Completing the square for a Coulomb potential with a 1/r³ core on the half-line

(a) A particle on the half-line x > 0, with ψ(0) = 0, has H = −d²/dx² + V with V = 9/x³ − 20/x (ħ²/2m = 1). E₀ is its lowest energy. Bound E₀ from below by factorizing H, and from above by a trial state.
(b) As in (a), with V = 9/x³ − 36/x.
(c) As in (a), with V = 9/x³ − 60/x.

Bounds are rounded outwards (lower ones down, upper ones up). Gaps, and the percentages by which bounds miss, come from the rounded numbers as printed.

(a) Writing ψ = xf(x) makes f a radial function in 3 dimensions, with ∇²f = f″ + 2f′/x and weight x².

For real W(x), integrating ‖f′ + Wf‖² by parts gives H = A†A + U, with A = d/dx + W and U = V + div W − W², where div W = W′ + 2W/x (it is enough to treat f that vanish near x = 0). As A†A ≥ 0, E₀ ≥ inf U, and a number lies under U if the difference can be written with no negative term.

With W = a, U = −a² + (2a − 20)/x + 9/x³, and inf U is largest near a = 0.825. For W = 1,
  div W = 2/x and W² = 1
  U = −1 − 18/x + 9/x³
  x³(U + 11) = 10x³ − 18x² + 9 = (x − 6/5)²(10x + 6) + 9/25 ≥ 0
so E₀ ≥ −11.

With W = b + a/x, U = −b² + (−2ab + 2b − 20)/x + (a − a²)/x² + 9/x³, and inf U is largest near a = −3.29 and b = 2.98. For W = 29/10 − 16/(5x),
  div W = 29/(5x) − 16/(5x²) and W² = 841/100 − 464/(25x) + 256/(25x²)
  U = −841/100 + 109/(25x) − 336/(25x²) + 9/x³
  x³(U + 357/40) = 103x³/200 + 109x²/25 − 336x/25 + 9 = (x − 4/3)²(103x/200 + 23/15) + (21/5)(x − 11/9)² ≥ 0
so E₀ ≥ −357/40 = −8.925.

Upper bound. The mean energy of any trial state is at least E₀. Take f = φ = x^(17/4) e^(−7x/2), so that f′/φ = 17/(4x) − 7/2. Averaging over the normalized φ², ⟨xⁿ⁺¹⟩/⟨xⁿ⟩ = (2n + 23)/14, so ⟨1/x³⟩ = 392/969, ⟨1/x²⟩ = 28/57 and ⟨1/x⟩ = 2/3. Then
  kinetic = ⟨49/4 − 119/(4x) + 289/(16x²)⟩ = 49/4 − 119/6 + 2023/228 = 49/38
  potential = ⟨−20/x + 9/x³⟩ = −40/3 + 1176/323 = −9392/969
and E₀ ≤ 49/38 − 9392/969 = −16285/1938 < −8.4029.

So −8.9250 ≤ E₀ ≤ −8.4029, a gap of 17% of the zero-point energy (3.06). Numerically (uncertified) E₀ ≈ −8.41211. On the same scale the lower bounds −11.0000 and −8.9250 miss it by 85% and 17%, and the upper by 0.30%. In the numerical state, and for the last W, ⟨A†A⟩ makes up 15% of E₀ + 357/40 and ⟨U + 357/40⟩ the other 85%.

(b) With W = a, U = −a² + (2a − 36)/x + 9/x³, and inf U is largest near a = 1.12. For W = 1,
  div W = 2/x and W² = 1
  U = −1 − 34/x + 9/x³
  x³(U + 133/5) = 128x³/5 − 34x² + 9 = (128/5)x(x − 7/8)² + (54/5)(x − 49/54)² + 29/270 ≥ 0
so E₀ ≥ −133/5 = −26.6.

With W = b + a/x, U = −b² + (−2ab + 2b − 36)/x + (a − a²)/x² + 9/x³, and inf U is largest near a = −3.91 and b = 4.71. For W = 14/3 − 4/x,
  div W = 28/(3x) − 4/x² and W² = 196/9 − 112/(3x) + 16/x²
  U = −196/9 + 32/(3x) − 20/x² + 9/x³
  x³(U + 67/3) = 5x³/9 + 32x²/3 − 20x + 9 = (x − 1)²(5x/9 + 119/72) + (81/8)(x − 23/27)² ≥ 0
so E₀ ≥ −67/3 > −22.334.

Upper bound. Take f = φ = x⁵ e^(−11x/2), so that f′/φ = 5/x − 11/2. Averaging over the normalized φ², ⟨xⁿ⁺¹⟩/⟨xⁿ⟩ = (n + 13)/11, so ⟨1/x³⟩ = 121/120, ⟨1/x²⟩ = 11/12 and ⟨1/x⟩ = 11/12. Then
  kinetic = ⟨121/4 − 55/x + 25/x²⟩ = 121/4 − 605/12 + 275/12 = 11/4
  potential = ⟨−36/x + 9/x³⟩ = −33 + 363/40 = −957/40
and E₀ ≤ 11/4 − 957/40 = −847/40 = −21.175.

So −22.334 ≤ E₀ ≤ −21.175, a gap of 18% of the zero-point energy (6.52). Numerically (uncertified) E₀ ≈ −21.1917. On the same scale the lower bounds −26.600 and −22.334 miss it by 83% and 18%, and the upper by 0.26%. In the numerical state, and for the last W, ⟨A†A⟩ makes up 9% of E₀ + 67/3 and ⟨U + 67/3⟩ the other 91%.

(c) With W = a, U = −a² + (2a − 60)/x + 9/x³, and inf U is largest near a = 1.46. For W = 1,
  div W = 2/x and W² = 1
  U = −1 − 58/x + 9/x³
  x³(U + 58) = 57x³ − 58x² + 9 = (x − 2/3)²(57x + 14) + 4(x − 5/6)² ≥ 0
so E₀ ≥ −58.

With W = b + a/x, U = −b² + (−2ab + 2b − 60)/x + (a − a²)/x² + 9/x³, and inf U is largest near a = −4.53 and b = 7.00. For W = 7 − 9/(2x),
  div W = 14/x − 9/(2x²) and W² = 49 − 63/x + 81/(4x²)
  U = −49 + 17/x − 99/(4x²) + 9/x³
  x³(U + 785/16) = x³/16 + 17x² − 99x/4 + 9 = (x − 2/3)²(x/16 + 43/12) + (27/2)(x − 20/27)² ≥ 0
so E₀ ≥ −785/16 > −49.063.

Upper bound. Take f = φ = x⁶ e^(−26x/3), so that f′/φ = 6/x − 26/3. Averaging over the normalized φ², ⟨xⁿ⁺¹⟩/⟨xⁿ⟩ = 3(n + 15)/52, so ⟨1/x³⟩ = 1352/567, ⟨1/x²⟩ = 104/63 and ⟨1/x⟩ = 26/21. Then
  kinetic = ⟨676/9 − 104/x + 36/x²⟩ = 676/9 − 2704/21 + 416/7 = 52/9
  potential = ⟨−60/x + 9/x³⟩ = −520/7 + 1352/63 = −3328/63
and E₀ ≤ 52/9 − 3328/63 = −988/21 < −47.047.

So −49.063 ≤ E₀ ≤ −47.047, a gap of 16% of the zero-point energy (12.5). Numerically (uncertified) E₀ ≈ −47.0830. On the same scale the lower bounds −58.000 and −49.063 miss it by 87% and 16%, and the upper by 0.29%. In the numerical state, and for the last W, ⟨A†A⟩ makes up 16% of E₀ + 785/16 and ⟨U + 785/16⟩ the other 84%.